The spinless Salpeter equation for a particle of mass 0.5 in a linear potential with an exponential centre

In the continuum in three dimensions (ħ = c = 1), H = √(p² + 0.25) + V(r), with V = r + e^(−r). Bound the lowest level E for ℓ = 0, 1 and 2. Gaps are relative to the kinetic energy, without the rest mass.

Bounds are rounded outwards (lower ones down, upper ones up). Gaps and other percentages come from the printed numbers.

Two local substitutes for the root give lower bounds. One is Herbst's inequality, which in the sector ℓ is |p| ≥ C/r with C = 2Γ(ℓ/2 + 1)²/Γ(ℓ/2 + ½)². It's applied after √(p² + 0.25) ≥ s|p| + 0.5√(1 − s²) for any s in [0, 1]. The other uses that the square root is operator monotone: for any φ(r), 0.25 + p² ≥ M = 0.25 + φ′ + (2ℓ + 2)φ/r − φ², so H ≥ V + √M if M ≥ 0. From above, the root lies below each tangent (0.25 + p² + μ²)/(2μ), which gives a Schrödinger operator, and Ritz's method can take it exactly in momentum space. All bounds are proved in interval arithmetic. Brackets show the gap to the best bound on the other side.

For ℓ = 0, where the kinetic energy is about 0.652 (uncertified):
- With C = 2/π and s = 0.82, V + 0.82C/r ≥ 1.8858, with its minimum at r ≈ 0.93, and the mass adds about 0.28618, so E ≥ 2.171 (84%).
- φ = 3.5r/(4 + r²) gives M = 0.25 + 10.5/(4 + r²) − 19.25r²/(4 + r²)² and E ≥ 2.616 (16%), tightest at r ≈ 1.2.
- φ = 3.66r/(4 + r²) − 0.12r/(1 + r²) gives M = 0.25 − 0.36/(1 + r²) + 10.98/(4 + r²) + 0.2256r²/(1 + r²)² + 0.8784r²/((1 + r²)(4 + r²)) − 20.7156r²/(4 + r²)² and E ≥ 2.623 (15%), tightest at r ≈ 0 and 1.1.
- The best φ solves a Klein–Gordon problem: a validated node count shows 0.25 + p² ≥ max(2.661 − V, 0)², so E ≥ 2.661 (9.1%).
- The nonrelativistic tangent μ = 0.5 adds 0.5 to the level of p² + V, at most 2.5874, so E ≤ 3.088 (65%).
- The tangent μ = 1.18 adds about 0.6959 to the level of p²/2.36 + V, at most 2.0904, so E ≤ 2.787 (19%).
- The radial function e^(−1.2r) has ⟨V⟩ = 31477/19652 ≈ 1.6017 and ⟨p²⟩ = 1.44, so Jensen's inequality would put its kinetic term below 1.3000. Its momentum density, ∝ p²/(p² + 1.44)⁴, gives about 1.1632, so E ≤ 2.765 (16%).
- Polynomials of 4, 6 and 8 terms times e^(−2r) give E ≤ 2.72046, 2.72016 and 2.72014 (3.1 s).
So 2.661 ≤ E ≤ 2.72014, a gap of 9.1%. The last Ritz step gained under 0.1% of that.

For ℓ = 1, where the kinetic energy is about 0.987 (uncertified):
- With C = π/2 and s = 0.92, V + 0.92C/r ≥ 2.6787, with its minimum at r ≈ 1.4, and the mass adds about 0.1960, so E ≥ 2.874 (46%).
- φ = 5r/(4 + r²) gives M = 0.25 + 25/(4 + r²) − 35r²/(4 + r²)² and E ≥ 3.204 (13%), tightest at r ≈ 1.7.
- φ = 5.9r/(4 + r²) − 0.5r/(1 + r²) gives M = 0.25 − 2.5/(1 + r²) + 29.5/(4 + r²) + 0.75r²/(1 + r²)² + 5.9r²/((1 + r²)(4 + r²)) − 46.61r²/(4 + r²)² and E ≥ 3.234 (9.6%), tightest at r ≈ 1.8.
- The best φ gives E ≥ 3.291 (3.8%).
- The nonrelativistic tangent μ = 0.5 adds 0.5 to the level of p² + V, at most 3.4951, so E ≤ 3.996 (71%).
- The tangent μ = 1.5 adds about 0.8333 to the level of p²/3 + V, at most 2.5607, so E ≤ 3.394 (10%).
- The radial function r e^(−1.5r) has ⟨V⟩ = 5849/3072 ≈ 1.9040 and ⟨p²⟩ = 2.25, so Jensen's inequality would put its kinetic term below 1.5812. Its momentum density, ∝ p⁴/(p² + 2.25)⁶, gives about 1.4628, so E ≤ 3.367 (7.7%).
- Polynomials of 4, 6 and 8 terms times r e^(−2.5r) give E ≤ 3.32848, 3.32837 and 3.32837 (2.9 s).
So 3.291 ≤ E ≤ 3.32837, a gap of 3.8%. The last Ritz step gained under 0.1% of that.

For ℓ = 2, where the kinetic energy is about 1.27 (uncertified):
- With C = 8/π and s = 0.95, V + 0.95C/r ≥ 3.305, with its minimum at r ≈ 1.7, and the mass adds about 0.156, so E ≥ 3.46 (31%).
- φ = 6r/(4 + r²) gives M = 0.25 + 42/(4 + r²) − 48r²/(4 + r²)² and E ≥ 3.71 (11%), tightest at r ≈ 1.9.
- φ = 7.6r/(4 + r²) − 0.8r/(1 + r²) gives M = 0.25 − 5.6/(1 + r²) + 53.2/(4 + r²) + 0.96r²/(1 + r²)² + 12.16r²/((1 + r²)(4 + r²)) − 72.96r²/(4 + r²)² and E ≥ 3.74 (8.8%), tightest at r ≈ 2.1.
- The best φ gives E ≥ 3.828 (1.9%).
- The nonrelativistic tangent μ = 0.5 adds 0.5 to the level of p² + V, at most 4.3259, so E ≤ 4.826 (79%).
- The tangent μ = 1.8 adds about 0.9694 to the level of p²/3.6 + V, at most 2.9443, so E ≤ 3.914 (6.8%).
- The radial function r² e^(−1.8r) has ⟨V⟩ ≈ 2.1243 and ⟨p²⟩ = 3.24, so Jensen's inequality would put its kinetic term below 1.8682. Its momentum density, ∝ p⁶/(p² + 3.24)⁸, gives about 1.7590, so E ≤ 3.884 (4.4%).
- Polynomials of 4, 6 and 8 terms times r² e^(−2.5r) give E ≤ 3.85192, 3.85160 and 3.85157 (3.0 s).
So 3.828 ≤ E ≤ 3.85157, a gap of 1.9%. The last Ritz step gained 0.13% of that.

The step from ℓ = 0 to ℓ = 1 is therefore between 0.570 and 0.668.